Which types of cubic operator raise the lower bound

Example 1: nitrous oxide, in 6-311G

Nitrous oxide (N₂O, SMILES [N-]=[N+]=O, with its heavy atoms numbered from the left). Its nuclei are fixed at these points, in Å:
N1 0 0 1.172
N2 0 0 0.067
O 0 0 −1.084
We keep 16 electrons in 36 localized RHF/6-311G orbitals, and freeze 6 core electrons. Filled in Hartree–Fock: 1 = sp(N1), 2 = σ(N1–N2), 3 = πx(N1–N2), 4 = πy(N1–N2), 5 = σ(N2–O), 6 = s(O), 7 = px(O), 8 = py(O). Empty: 9 = σ*(N1–N2), 10 = πx*(N1–N2–O), 11 = πy*(N1–N2–O), 12 = σ*(N2–O). Outer (empty, and beyond the valence shells): 13–20 = s, s′, px, py, pz, px′, py′, pz′ on N1; 21–28 = s, s′, px, py, pz, px′, py′, pz′ on N2; 29–36 = s, s′, px, py, pz, px′, py′, pz′ on O.

H is the Hamiltonian in these orbitals, defined by its integrals rounded to doubles, and E₀ is its lowest singlet energy, in this finite basis and not the continuum. Energies are in millihartree, measured from the Hartree–Fock energy, rounded to −183.60469 hartree. Hartree–Fock means the solution that our iterations reach, which need not be the lowest. Bounds are proved, rounding errors included, and other numbers are only computed. The bounds are rounded outwards, and the windows between them come from the printed numbers, as do percentages. A solve can stop short of its optimum, usually by under 0.1 millihartree, so two solves of the same program can differ slightly.

A lower bound L comes from a semidefinite program that writes H − L as a sum of squares, plus terms that vanish at this electron number and spin. The P, Q and G conditions supply the squares O†O in which O is a sum of terms a_p a_q (P), of terms a†_p a†_q (Q), or of terms a†_p a_q and a constant (G). The T2′ condition supplies (C + u)†(C + u) + (C + v)(C + v)†, whose three-body parts cancel. Here C is a sum of cubic terms a†_p a_q a_r, and u and v are sums of single annihilators. We use the doublet part of T2′, in which C has spin ½ and is a sum of terms E_pq a_r, where E_pq = a†_p↑ a_q↑ + a†_p↓ a_q↓. The dual program minimizes the energy over one- and two-electron density matrices that give the vanishing terms a zero mean and no allowed square a negative one. No real state need have these relaxed density matrices. A square's mean is a quadratic form in its coefficients, so each condition says that this form's matrix has no negative eigenvalue. To write it, we normal-order the terms with respect to Hartree–Fock, and count distinct products of spin-orbital operators as orthonormal.

An upper bound comes from a trial state, for which we try two or more choices of orbitals and starting point, suggested by a rough solve with T2′, and keep the most promising. Apart from the bound, we compute the state's second-order perturbation correction, from a random sample of its terms if there are too many to sum.

A selected-CI trial state of about 1 million determinants in natural orbitals gives E₀ ≤ −399.5, and second-order perturbation theory would lower its energy by 7.1. P, Q and G give E₀ ≥ −507.5, so the window between the bounds is 108.0 wide.

The whole T2′ matrix has rows for 36³ = 46656 index triples pqr. It gives E₀ ≥ −408.9, a window of 9.4. We now build it up by type, with u and v ranging over all orbitals. We sort the orbitals into classes: f = 1–8 (filled); e = 9–12 (empty valence); o = 13–36 (outer). A pattern such as o†fo stands for the terms a†_p a_q a_r with p in o, one of q and r in f and the other in o, and ∗ is any orbital. Each round tries adding each of several patterns, and keeps the one that gains most. We stop after 11 rounds, or sooner if we have 94% of the whole matrix's gain or fewer than three candidates.

Before trying a change, we find the lowest and the fifth-lowest eigenvalue of the enlarged T2′ matrix at the present relaxed density matrices, in thousandths. A negative eigenvalue is a violation, and any above −0.05 is shown as 0.

We consider the patterns with at most one ∗. A round's candidates are those that hold under 45% of all triples and would add something, counting as one any that would add the same triples. If that makes 20 or more, we cut them down to those that would add at least 10% to our triples, or at least 2% of all triples. If there are more than twelve candidates, we make a quick estimate of the lowest eigenvalue with each, and try the seven with the lowest estimates, and four others at random.

Round 1. We try 11 of the 32 candidates.
pattern | new triples | lowest eigenvalue | fifth
f†fe | 512 | −11.9 | −5.8
f†f∗ | 4096 | −16.0 | −9.1
f†e∗ | 2176 | −12.9 | −6.9
e†ff | 256 | −9.9 | 0
e†f∗ | 2048 | −12.5 | −6.3
o†eo | 4608 | −0.1 | 0
o†oo | 13824 | −0.1 | −0.1
∗†ff | 2304 | −21.4 | −4.7
∗†fe | 2304 | −12.9 | −7.1
∗†ee | 576 | −3.4 | 0
∗†eo | 6912 | −0.2 | 0
Gains (here and below, from the unrounded bounds), largest first: ∗†ff 27.8, f†e∗ 13.2, f†f∗ 11.7, e†f∗ 7.6, ∗†fe 5.3, f†fe 3.3, e†ff 2.6, ∗†ee 0.29, o†eo 0.00, o†oo 0.00, ∗†eo 0.00.
We add ∗†ff, which makes 2304 triples and gives E₀ ≥ −479.7, a window of 80.2.

Round 2, with ∗†ff. We try 11 of the 26 candidates.
pattern | new triples | lowest eigenvalue | fifth
f†fe | 512 | −11.1 | −6.3
f†f∗ | 3584 | −12.1 | −7.4
f†e∗ | 2176 | −12.0 | −10.1
f†o∗ | 9216 | −7.6 | −3.7
e†e∗ | 1088 | −9.0 | −4.9
e†o∗ | 4608 | −4.7 | −2.6
o†f∗ | 10752 | −6.4 | −4.9
o†e∗ | 6528 | −7.6 | −2.9
∗†fe | 2304 | −13.5 | −7.6
∗†eo | 6912 | −5.8 | −3.9
∗†oo | 20736 | −3.5 | −1.9
Gains, largest first: ∗†fe 27.7, o†f∗ 22.2, f†e∗ 19.9, o†e∗ 17.2, f†f∗ 16.3, e†e∗ 11.3, f†o∗ 10.1, f†fe 9.7, ∗†eo 8.1, e†o∗ 7.3, ∗†oo 5.4.
We add ∗†fe, which makes 4608 triples and gives E₀ ≥ −452.0, a window of 52.5.

Round 3, with ∗†ff and ∗†fe. We try 11 of the 18 candidates.
pattern | new triples | lowest eigenvalue | fifth
f†fo | 3072 | −1.6 | −1.3
f†eo | 1536 | −2.7 | −1.4
f†e∗ | 1664 | −5.2 | −2.6
f†o∗ | 9216 | −6.5 | −3.8
e†fo | 1536 | −3.0 | −1.6
o†fo | 9216 | −4.9 | −3.2
o†eo | 4608 | −3.3 | −2.9
o†e∗ | 4992 | −3.7 | −3.3
o†oo | 13824 | −1.1 | −0.7
∗†fo | 13824 | −5.6 | −3.9
∗†eo | 6912 | −3.9 | −3.5
Gains, largest first: ∗†fo 25.9, o†fo 17.3, f†o∗ 16.8, ∗†eo 11.5, f†e∗ 9.0, o†e∗ 8.4, e†fo 7.2, o†eo 6.3, f†fo 5.6, f†eo 4.4, o†oo 3.1.
We add ∗†fo, which makes 18432 triples and gives E₀ ≥ −426.2, a window of 26.7.

Round 4, with ∗†ff, ∗†fe and ∗†fo. We try 11 of the 17 candidates.
pattern | new triples | lowest eigenvalue | fifth
f†ee | 128 | −2.9 | −1.0
f†eo | 1536 | −0.7 | −0.3
f†e∗ | 1664 | −3.7 | −2.1
e†ee | 64 | −1.3 | −0.2
e†e∗ | 832 | −1.6 | −0.5
e†oo | 2304 | −0.2 | 0
o†ee | 384 | −0.9 | −0.5
o†eo | 4608 | −1.5 | −1.2
o†e∗ | 4992 | −2.0 | −1.4
∗†ee | 576 | −3.0 | −1.6
∗†eo | 6912 | −1.8 | −1.4
Gains, largest first: f†e∗ 9.2, ∗†ee 7.7, ∗†eo 6.0, f†ee 5.5, o†e∗ 4.7, o†eo 3.2, f†eo 2.7, e†e∗ 1.8, o†ee 1.3, e†ee 0.97, e†oo 0.54.
We add f†e∗, which makes 20096 triples and gives E₀ ≥ −416.9, a window of 17.4.

Round 5, with ∗†ff, ∗†fe, ∗†fo and f†e∗. We try 11 of the 13 candidates.
pattern | new triples | lowest eigenvalue | fifth
e†ee | 64 | −2.0 | −0.1
e†eo | 768 | −0.2 | −0.1
e†e∗ | 832 | −2.0 | −0.2
e†o∗ | 3072 | −0.4 | −0.1
o†ee | 384 | −0.8 | −0.6
o†eo | 4608 | −0.6 | −0.3
o†e∗ | 4992 | −1.0 | −0.8
o†oo | 13824 | −0.3 | −0.2
∗†ee | 448 | −2.2 | −0.8
∗†eo | 5376 | −0.7 | −0.4
∗†oo | 20736 | −0.6 | −0.5
Gains, largest first: ∗†oo 3.6, o†e∗ 3.6, ∗†eo 2.6, ∗†ee 2.2, o†eo 2.0, e†e∗ 1.6, o†oo 1.4, e†o∗ 1.3, o†ee 1.3, e†eo 0.92, e†ee 0.78.
We add ∗†oo, which makes 40832 triples and gives E₀ ≥ −413.3, a window of 13.8.

So 88% of the triples gain 94.2 of the possible 98.6, or 96%.

Example 2: nitrous oxide with its N1–N2 bond stretched to 1.30 Å, in 6-31G

The definitions and methods carry over from above, with every symbol now referring to this example.

Nitrous oxide (N₂O, SMILES [N-]=[N+]=O, with its heavy atoms numbered from the left), with its N1–N2 bond stretched from 1.11 to 1.30 Å. Its nuclei are fixed at these points, in Å:
N1 0 0 1.305
N2 0 0 0.005
O 0 0 −1.146
We keep 16 electrons in 24 localized RHF/6-31G orbitals, and freeze 6 core electrons. Filled in Hartree–Fock: 1 = s(N1), 2 = σ(N1–N2), 3 = πx(N1–N2), 4 = πy(N1–N2), 5 = σ(N2–O), 6 = s(O), 7 = px(O), 8 = py(O). Empty: 9 = σ*(N1–N2), 10 = πx*(N1–N2–O), 11 = πy*(N1–N2–O), 12 = σ*(N2–O). Outer (empty, and beyond the valence shells): 13–16 = s, px, py, pz on N1; 17–20 = s, px, py, pz on N2; 21–24 = s, px, py, pz on O.

Energies are in millihartree, measured from the Hartree–Fock energy, rounded to −183.48858 hartree.

A selected-CI trial state of about 500,000 determinants in localized orbitals gives E₀ ≤ −428.0, and second-order perturbation theory would lower its energy by 4.6. P, Q and G give E₀ ≥ −535.8, so the window between the bounds is 107.8 wide.

The whole T2′ matrix has rows for 24³ = 13824 index triples pqr. It gives E₀ ≥ −438.1, a window of 10.1. We now build it up by type, with u and v ranging over all orbitals. We sort the orbitals into classes: π = 3, 4 (filled π); Π = 10, 11 (empty π); f = 1, 2, 5–8 (other filled); e = 9, 12 (other empty valence); o = 13–24 (outer). A pattern such as o†πo stands for the terms a†_p a_q a_r with p in o, one of q and r in π and the other in o, and ∗ is any orbital.

We consider the patterns with at most one ∗ and, since their lowest eigenvalues all look small beside the whole matrix's gain, also those with two ∗.

Round 1. We try 11 of the 123 candidates.
pattern | new triples | lowest eigenvalue | fifth
Π†π∗ | 184 | 0 | 0
f†f∗ | 1512 | −6.3 | −4.4
o†ΠΠ | 48 | 0 | 0
o†Π∗ | 1104 | 0 | 0
∗†πf | 576 | 0 | 0
∗†π∗ | 2208 | −10.5 | −7.8
Π†∗∗ | 1152 | −7.9 | −3.3
∗†Π∗ | 2208 | −16.5 | −10.8
f†∗∗ | 3456 | −18.3 | −11.7
∗†f∗ | 6048 | −19.7 | −14.0
∗†e∗ | 2208 | −11.7 | −5.5
Gains (here and below, from the unrounded bounds), largest first: ∗†f∗ 49.3, f†∗∗ 19.7, ∗†e∗ 10.2, ∗†Π∗ 6.6, ∗†π∗ 5.7, f†f∗ 3.2, Π†∗∗ 0.88, Π†π∗ 0.00, o†ΠΠ 0.00, o†Π∗ 0.00, ∗†πf 0.00.
We add ∗†f∗, which makes 6048 triples and gives E₀ ≥ −486.5, a window of 58.5.

Round 2, with ∗†f∗. We try 11 of the 33 candidates.
pattern | new triples | lowest eigenvalue | fifth
π†o∗ | 576 | −1.4 | −0.5
Π†o∗ | 576 | −0.8 | −0.5
f†Π∗ | 408 | −10.0 | −2.5
e†oo | 288 | −0.8 | −0.1
π†∗∗ | 648 | −12.1 | −5.0
∗†π∗ | 1632 | −18.2 | −8.8
Π†∗∗ | 648 | −12.7 | −3.4
∗†Π∗ | 1632 | −15.7 | −11.5
f†∗∗ | 1944 | −11.7 | −4.1
e†∗∗ | 648 | −7.2 | −1.1
∗†e∗ | 1632 | −7.5 | −5.0
Gains, largest first: ∗†π∗ 29.8, ∗†Π∗ 24.7, ∗†e∗ 16.8, f†∗∗ 16.6, π†∗∗ 11.4, Π†∗∗ 10.2, f†Π∗ 9.0, e†∗∗ 4.4, π†o∗ 2.2, Π†o∗ 1.8, e†oo 0.59.
We add ∗†π∗, which makes 7680 triples and gives E₀ ≥ −456.7, a window of 28.7.

Round 3, with ∗†f∗ and ∗†π∗. We try 11 of the 27 candidates.
pattern | new triples | lowest eigenvalue | fifth
π†oo | 288 | −0.1 | −0.1
f†Πo | 288 | −0.4 | −0.2
f†Π∗ | 360 | −3.8 | −0.6
f†e∗ | 360 | −2.0 | −0.6
e†o∗ | 480 | −0.7 | −0.2
o†Π∗ | 720 | −2.3 | −1.6
o†e∗ | 720 | −2.5 | −0.8
∗†Π∗ | 1440 | −4.7 | −3.5
f†∗∗ | 1536 | −4.3 | −1.7
e†∗∗ | 512 | −2.1 | −0.4
∗†e∗ | 1440 | −4.0 | −1.8
Gains, largest first: ∗†Π∗ 11.5, f†∗∗ 8.1, ∗†e∗ 8.1, f†Π∗ 4.7, f†e∗ 3.4, o†Π∗ 3.4, o†e∗ 2.6, e†∗∗ 1.3, e†o∗ 1.0, f†Πo 0.98, π†oo 0.23.
We add ∗†Π∗, which makes 9120 triples and gives E₀ ≥ −445.2, a window of 17.2.

Round 4, with ∗†f∗, ∗†π∗ and ∗†Π∗. We try 11 of the 21 candidates.
pattern | new triples | lowest eigenvalue | fifth
π†oo | 288 | −0.1 | 0
f†eo | 288 | −0.3 | −0.1
f†e∗ | 312 | −0.9 | −0.2
o†eo | 576 | −0.7 | −0.1
o†e∗ | 624 | −0.9 | −0.2
o†oo | 1728 | −0.3 | −0.1
o†o∗ | 2304 | −0.8 | −0.2
∗†eo | 1152 | −0.9 | −0.3
Π†∗∗ | 392 | −0.1 | 0
f†∗∗ | 1176 | −1.1 | −0.3
∗†e∗ | 1248 | −1.6 | −0.9
Gains, largest first: ∗†e∗ 4.7, f†∗∗ 3.5, f†e∗ 2.5, ∗†eo 1.9, o†o∗ 0.94, f†eo 0.90, o†e∗ 0.68, o†eo 0.58, o†oo 0.49, π†oo 0.20, Π†∗∗ 0.19.
We add ∗†e∗, which makes 10368 triples and gives E₀ ≥ −440.4, a window of 12.4.

So 75% of the triples gain 95.4 of the possible 97.7, or 98%.

Example 3: nitrosamine, in 6-31G

The definitions and methods carry over from above, with every symbol now referring to this example.

Nitrosamine (H₂N₂O, SMILES NN=O, with its heavy atoms numbered from the left). Its nuclei are fixed at these points, in Å:
N1 0.139 −1.012 0
N2 −0.487 0.135 0
O 0.212 1.133 0
H4 1.159 −1.078 0
H5 −0.419 −1.85 0
We keep 18 electrons in 28 localized RHF/6-31G orbitals, and freeze 6 core electrons. Filled in Hartree–Fock: 1 = pz(N1), 2 = σ(N1–N2), 3 = σ(N1–H4), 4 = σ(N1–H5), 5 = sp(N2), 6 = σ(N2–O), 7 = πz(N2–O), 8 = s(O), 9 = p(O). Empty: 10 = σ*(N1–N2), 11 = πz*(N1–N2–O), 12 = σ*(N1–H4), 13 = σ*(N1–H5), 14 = σ*(N2–O). Outer (empty, and beyond the valence shells): 15–18 = s, px, py, pz on N1; 19–22 = s, px, py, pz on N2; 23–26 = s, px, py, pz on O; 27 = s on H4; 28 = s on H5.

Energies are in millihartree, measured from the Hartree–Fock energy, rounded to −184.73067 hartree.

A selected-CI trial state of about 1 million determinants in localized orbitals gives E₀ ≤ −369.3, and second-order perturbation theory would lower its energy by 5.0. P, Q and G give E₀ ≥ −484.2, so the window between the bounds is 114.9 wide.

The whole T2′ matrix has rows for 28³ = 21952 index triples pqr. It gives E₀ ≥ −378.8, a window of 9.5. We now build it up by type, with u and v ranging over all orbitals. We sort the orbitals into classes: n = 1, 5, 8, 9 (filled, on one atom); f = 2–4, 6, 7 (other filled); e = 10–14 (empty valence); o = 15–28 (outer). A pattern such as o†no stands for the terms a†_p a_q a_r with p in o, one of q and r in n and the other in o, and ∗ is any orbital. Each round tries adding each of several patterns, and keeps the one that gains most per new triple.

We consider the patterns with at most one ∗ and, since their lowest eigenvalues all look small beside the whole matrix's gain, also those with two ∗. If there are more than twelve candidates, we make a quick estimate of the lowest eigenvalue with each, and try the seven with the lowest ratio of that to (new triples)^0.6, and four others at random.

Round 1. We try 11 of the 72 candidates.
pattern | new triples | lowest eigenvalue | fifth
n†no | 448 | 0 | 0
n†fe | 200 | −2.6 | 0
f†fe | 250 | −2.9 | −1.9
e†ff | 125 | 0 | 0
e†fe | 250 | −4.1 | −1.2
e†eo | 700 | 0 | 0
∗†fo | 3920 | −1.0 | −0.7
∗†ee | 700 | −6.7 | −0.2
n†∗∗ | 3136 | −12.7 | −6.1
e†∗∗ | 3920 | −18.1 | −10.0
∗†e∗ | 7140 | −22.3 | −15.4
Gains (here and below, from the unrounded bounds), largest first: ∗†e∗ 39.5, e†∗∗ 14.9, n†∗∗ 4.9, ∗†ee 1.0, f†fe 0.32, e†fe 0.25, ∗†fo 0.17, n†fe 0.06, n†no 0.00, e†ff 0.00, e†eo 0.00.
We add ∗†e∗, which makes 7140 triples and gives E₀ ≥ −444.7, a window of 75.4.

Round 2, with ∗†e∗. We try 11 of the 36 candidates.
pattern | new triples | lowest eigenvalue | fifth
n†no | 448 | −1.6 | −1.1
n†n∗ | 672 | −6.4 | −3.1
n†f∗ | 820 | −5.4 | −2.2
n†oo | 784 | −5.7 | −2.5
f†n∗ | 840 | −3.0 | −1.3
e†no | 560 | −1.8 | −1.0
e†n∗ | 840 | −5.7 | −2.5
o†o∗ | 6272 | −7.5 | −5.1
∗†nn | 448 | −4.8 | −2.9
∗†nf | 1120 | −5.9 | −2.9
n†∗∗ | 2116 | −10.3 | −6.1
Gains, largest first: o†o∗ 31.0, n†∗∗ 18.9, n†oo 10.4, ∗†nf 9.4, e†n∗ 7.8, ∗†nn 7.6, n†n∗ 7.0, n†f∗ 5.5, f†n∗ 3.6, n†no 2.8, e†no 2.6.
We add ∗†nn, which makes 7588 triples and gives E₀ ≥ −437.1, a window of 67.8.

Round 3, with ∗†e∗ and ∗†nn. We try 11 of the 35 candidates.
pattern | new triples | lowest eigenvalue | fifth
n†n∗ | 608 | −7.0 | −1.8
n†fo | 560 | −1.2 | −0.8
n†f∗ | 820 | −7.1 | −1.5
n†oo | 784 | −4.8 | −2.0
f†oo | 980 | −3.9 | −2.8
e†f∗ | 1025 | −6.4 | −2.2
e†oo | 980 | −0.5 | −0.2
o†fo | 1960 | −5.6 | −2.9
∗†nf | 1120 | −7.7 | −3.4
∗†ff | 700 | −4.5 | −1.8
n†∗∗ | 2052 | −9.9 | −3.5
Gains, largest first: ∗†nf 17.2, o†fo 16.0, n†∗∗ 15.2, e†f∗ 11.6, f†oo 10.3, n†oo 8.5, ∗†ff 8.4, n†f∗ 5.6, n†n∗ 4.4, n†fo 2.9, e†oo 1.3.
We add ∗†nf, which makes 8708 triples and gives E₀ ≥ −419.9, a window of 50.6.

Round 4, with ∗†e∗, ∗†nn and ∗†nf. We try 11 of the 28 candidates.
pattern | new triples | lowest eigenvalue | fifth
n†fo | 560 | −0.7 | −0.4
n†oo | 784 | −3.1 | −0.9
f†no | 560 | −0.9 | −0.3
f†f∗ | 825 | −2.8 | −1.5
f†oo | 980 | −4.0 | −2.3
f†o∗ | 2240 | −5.3 | −3.1
e†no | 560 | −0.9 | −0.5
e†f∗ | 825 | −2.8 | −1.5
∗†ff | 700 | −3.6 | −2.8
f†∗∗ | 2365 | −6.3 | −3.8
∗†f∗ | 4620 | −5.3 | −4.0
Gains, largest first: ∗†f∗ 31.3, ∗†ff 19.5, f†∗∗ 13.6, f†o∗ 12.8, f†oo 8.7, e†f∗ 8.1, f†f∗ 5.6, n†oo 5.0, n†fo 2.3, e†no 2.1, f†no 1.0.
We add ∗†ff, which makes 9408 triples and gives E₀ ≥ −400.4, a window of 31.1.

Round 5, with ∗†e∗, ∗†nn, ∗†nf and ∗†ff. We try 11 of the 19 candidates.
pattern | new triples | lowest eigenvalue | fifth
n†fo | 560 | −0.3 | −0.2
n†oo | 784 | −2.8 | −0.8
n†o∗ | 1792 | −3.0 | −0.9
f†no | 560 | −0.3 | −0.1
e†oo | 980 | −0.2 | −0.1
o†no | 1568 | −3.5 | −1.6
o†fo | 1960 | −2.3 | −1.5
o†o∗ | 6272 | −4.3 | −2.3
∗†no | 3136 | −3.8 | −1.9
∗†fo | 3920 | −2.7 | −1.7
∗†oo | 5488 | −4.6 | −2.1
Gains, largest first: o†o∗ 16.7, ∗†oo 13.2, ∗†no 13.1, ∗†fo 11.8, o†no 10.5, o†fo 8.9, n†o∗ 7.3, n†oo 4.9, n†fo 1.0, f†no 0.69, e†oo 0.57.
We add o†no, which makes 10976 triples and gives E₀ ≥ −389.9, a window of 20.6.

Round 6, with ∗†e∗, ∗†nn, ∗†nf, ∗†ff and o†no. We try 11 of the 18 candidates.
pattern | new triples | lowest eigenvalue | fifth
n†no | 448 | −0.5 | −0.1
n†fo | 560 | −0.2 | −0.1
n†oo | 784 | −0.8 | −0.2
f†oo | 980 | −1.1 | −0.3
f†o∗ | 2240 | −1.1 | −0.4
e†no | 560 | −0.5 | −0.2
e†fo | 700 | −0.6 | −0.2
o†fo | 1960 | −1.6 | −1.1
o†oo | 2744 | −0.9 | −0.6
∗†fo | 3920 | −1.8 | −1.3
∗†oo | 5488 | −2.0 | −1.6
Gains, largest first: ∗†fo 7.2, ∗†oo 6.8, o†fo 5.6, f†o∗ 4.1, f†oo 2.6, n†oo 1.6, e†fo 1.6, e†no 1.3, o†oo 1.3, n†no 0.88, n†fo 0.66.
We add o†fo, which makes 12936 triples and gives E₀ ≥ −384.4, a window of 15.1.

So 59% of the triples gain 99.8 of the possible 105.4, or 95%.

Example 4: nitrosamine with its N1–N2 bond stretched to 1.80 Å, in 6-31+G

The definitions and methods carry over from above, with every symbol now referring to this example.

Nitrosamine (H₂N₂O, SMILES NN=O, with its heavy atoms numbered from the left), with its N1–N2 bond stretched from 1.31 to 1.80 Å. Its nuclei are fixed at these points, in Å:
N1 0.287 −1.282 0
N2 −0.575 0.298 0
O 0.123 1.295 0
H4 1.307 −1.349 0
H5 −0.271 −2.121 0
We keep 18 electrons in 40 localized RHF/6-31+G orbitals, and freeze 6 core electrons. Filled in Hartree–Fock: 1 = pz(N1), 2 = σ(N1–N2), 3 = σ(N1–H4), 4 = σ(N1–H5), 5 = sp(N2), 6 = σ(N2–O), 7 = πz(N2–O), 8 = s(O), 9 = p(O). Empty: 10 = σ*(N1–N2), 11 = σ*(N1–H4), 12 = σ*(N1–H5), 13 = σ*(N2–O), 14 = πz*(N2–O). Outer (empty, and beyond the valence shells): 15–22 = s, s′, px, py, pz, px′, py′, pz′ on N1; 23–30 = s, s′, px, py, pz, px′, py′, pz′ on N2; 31–38 = s, s′, px, py, pz, px′, py′, pz′ on O; 39 = s on H4; 40 = s on H5.

Energies are in millihartree, measured from the Hartree–Fock energy, rounded to −184.65808 hartree.

A selected-CI trial state of about 500,000 determinants in localized orbitals gives E₀ ≤ −419.4, and second-order perturbation theory would lower its energy by 16.0. P, Q and G give E₀ ≥ −560.3, so the window between the bounds is 140.9 wide.

The whole T2′ matrix has rows for 40³ = 64000 index triples pqr. It gives E₀ ≥ −444.8, a window of 25.4. We now build it up by type, with u and v ranging over all orbitals. We sort the orbitals into classes: f = 1–9 (filled); e = 10–14 (empty valence); o = 15–40 (outer). A pattern such as o†fo stands for the terms a†_p a_q a_r with p in o, one of q and r in f and the other in o, and ∗ is any orbital. Each round tries adding each of several patterns, and keeps the one that gains most per new triple.

We consider the patterns with a class for every index and, since their lowest eigenvalues all look small beside the whole matrix's gain, also those with two ∗. If there are more than twelve candidates, we make a quick estimate of the lowest eigenvalue with each, and try the seven with the lowest ratio of that to (new triples)^0.6, and four others at random.

Round 1. We try 11 of the 22 candidates.
pattern | new triples | lowest eigenvalue | fifth
f†ff | 729 | −5.4 | −2.1
f†fe | 810 | −7.2 | −5.0
f†fo | 4212 | −1.6 | −1.1
f†ee | 225 | −4.0 | 0
e†ff | 405 | −6.7 | 0
e†fe | 450 | −6.1 | −2.3
e†oo | 3380 | 0 | 0
o†fo | 12168 | −2.0 | −0.3
f†∗∗ | 14400 | −38.1 | −25.9
∗†f∗ | 25560 | −45.6 | −23.5
∗†e∗ | 15000 | −30.0 | −19.6
Gains (here and below, from the unrounded bounds), largest first: ∗†f∗ 91.2, f†∗∗ 51.3, ∗†e∗ 38.5, f†fe 1.6, e†ff 0.89, o†fo 0.45, e†fe 0.27, f†ff 0.23, f†fo 0.15, f†ee 0.14, e†oo 0.00.
We add ∗†f∗, which makes 25560 triples and gives E₀ ≥ −469.1, a window of 49.7.

Round 2, with ∗†f∗.
pattern | new triples | lowest eigenvalue | fifth
f†ee | 225 | −6.3 | −2.0
f†eo | 2340 | −1.3 | −0.5
f†oo | 6084 | −0.4 | −0.3
e†ee | 125 | −2.2 | −0.6
e†eo | 1300 | −0.5 | −0.3
e†oo | 3380 | −0.2 | −0.1
o†ee | 650 | −1.8 | −1.1
o†eo | 6760 | −2.1 | −1.0
o†oo | 17576 | −0.8 | −0.5
f†∗∗ | 8649 | −9.5 | −4.1
e†∗∗ | 4805 | −2.8 | −0.8
∗†e∗ | 11400 | −9.3 | −4.2
Gains, largest first: ∗†e∗ 20.9, f†∗∗ 15.4, f†ee 7.7, o†eo 4.2, f†eo 3.6, e†∗∗ 3.6, o†ee 2.2, o†oo 2.2, e†ee 1.7, f†oo 1.5, e†eo 1.5, e†oo 0.69.
We add f†ee, which makes 25785 triples and gives E₀ ≥ −461.4, a window of 42.0.

Round 3, with ∗†f∗ and f†ee.
pattern | new triples | lowest eigenvalue | fifth
f†eo | 2340 | −1.7 | −1.0
f†oo | 6084 | −0.5 | −0.2
e†ee | 125 | −2.1 | −0.7
e†eo | 1300 | −0.5 | −0.2
e†oo | 3380 | −0.3 | −0.1
o†ee | 650 | −2.1 | −1.1
o†eo | 6760 | −1.4 | −0.9
o†oo | 17576 | −0.9 | −0.6
f†∗∗ | 8424 | −2.5 | −1.6
e†∗∗ | 4805 | −2.5 | −0.9
∗†e∗ | 11175 | −4.0 | −2.9
Gains, largest first: ∗†e∗ 13.2, f†∗∗ 7.6, f†eo 5.2, o†eo 3.6, e†∗∗ 3.3, o†ee 2.2, o†oo 2.2, f†oo 1.7, e†eo 1.6, e†ee 1.4, e†oo 0.65.
We add e†ee, which makes 25910 triples and gives E₀ ≥ −460.0, a window of 40.6.

Round 4, with ∗†f∗, f†ee and e†ee.
pattern | new triples | lowest eigenvalue | fifth
f†eo | 2340 | −1.7 | −0.9
f†oo | 6084 | −0.5 | −0.3
e†eo | 1300 | −0.3 | −0.2
e†oo | 3380 | −0.3 | −0.1
o†ee | 650 | −2.2 | −1.1
o†eo | 6760 | −1.4 | −0.8
o†oo | 17576 | −1.0 | −0.6
f†∗∗ | 8424 | −2.5 | −1.6
e†∗∗ | 4680 | −0.4 | −0.2
∗†e∗ | 11050 | −3.1 | −2.1
Gains, largest first: ∗†e∗ 11.7, f†∗∗ 7.8, f†eo 5.3, o†eo 3.2, o†oo 2.4, o†ee 2.2, e†∗∗ 1.9, f†oo 1.7, e†eo 1.4, e†oo 0.50.
We add o†ee, which makes 26560 triples and gives E₀ ≥ −457.8, a window of 38.4.

Round 5, with ∗†f∗, f†ee, e†ee and o†ee.
pattern | new triples | lowest eigenvalue | fifth
f†eo | 2340 | −1.6 | −0.9
f†oo | 6084 | −0.4 | −0.2
e†eo | 1300 | −0.3 | −0.2
e†oo | 3380 | −0.1 | 0
o†eo | 6760 | −1.4 | −0.8
o†oo | 17576 | −0.7 | −0.4
f†∗∗ | 8424 | −2.3 | −1.4
e†∗∗ | 4680 | −0.3 | −0.2
∗†e∗ | 10400 | −2.6 | −1.5
Gains, largest first: ∗†e∗ 9.5, f†∗∗ 7.5, f†eo 5.3, o†eo 3.2, f†oo 1.5, o†oo 1.5, e†∗∗ 1.5, e†eo 1.2, e†oo 0.33.
We add f†eo, which makes 28900 triples and gives E₀ ≥ −452.5, a window of 33.1.

Round 6, with ∗†f∗, f†ee, e†ee, o†ee and f†eo.
pattern | new triples | lowest eigenvalue | fifth
f†oo | 6084 | −0.6 | −0.4
e†eo | 1300 | −0.4 | −0.2
e†oo | 3380 | 0 | 0
o†eo | 6760 | −1.2 | −0.8
o†oo | 17576 | −0.4 | −0.3
e†∗∗ | 4680 | −0.4 | −0.2
∗†e∗ | 8060 | −1.3 | −0.9
Gains, largest first: ∗†e∗ 4.3, o†eo 3.1, f†oo 2.2, e†∗∗ 1.6, e†eo 1.3, o†oo 1.3, e†oo 0.29.
We add e†eo, which makes 30200 triples and gives E₀ ≥ −451.2, a window of 31.8.

So 47% of the triples gain 109.1 of the possible 115.5, or 94%.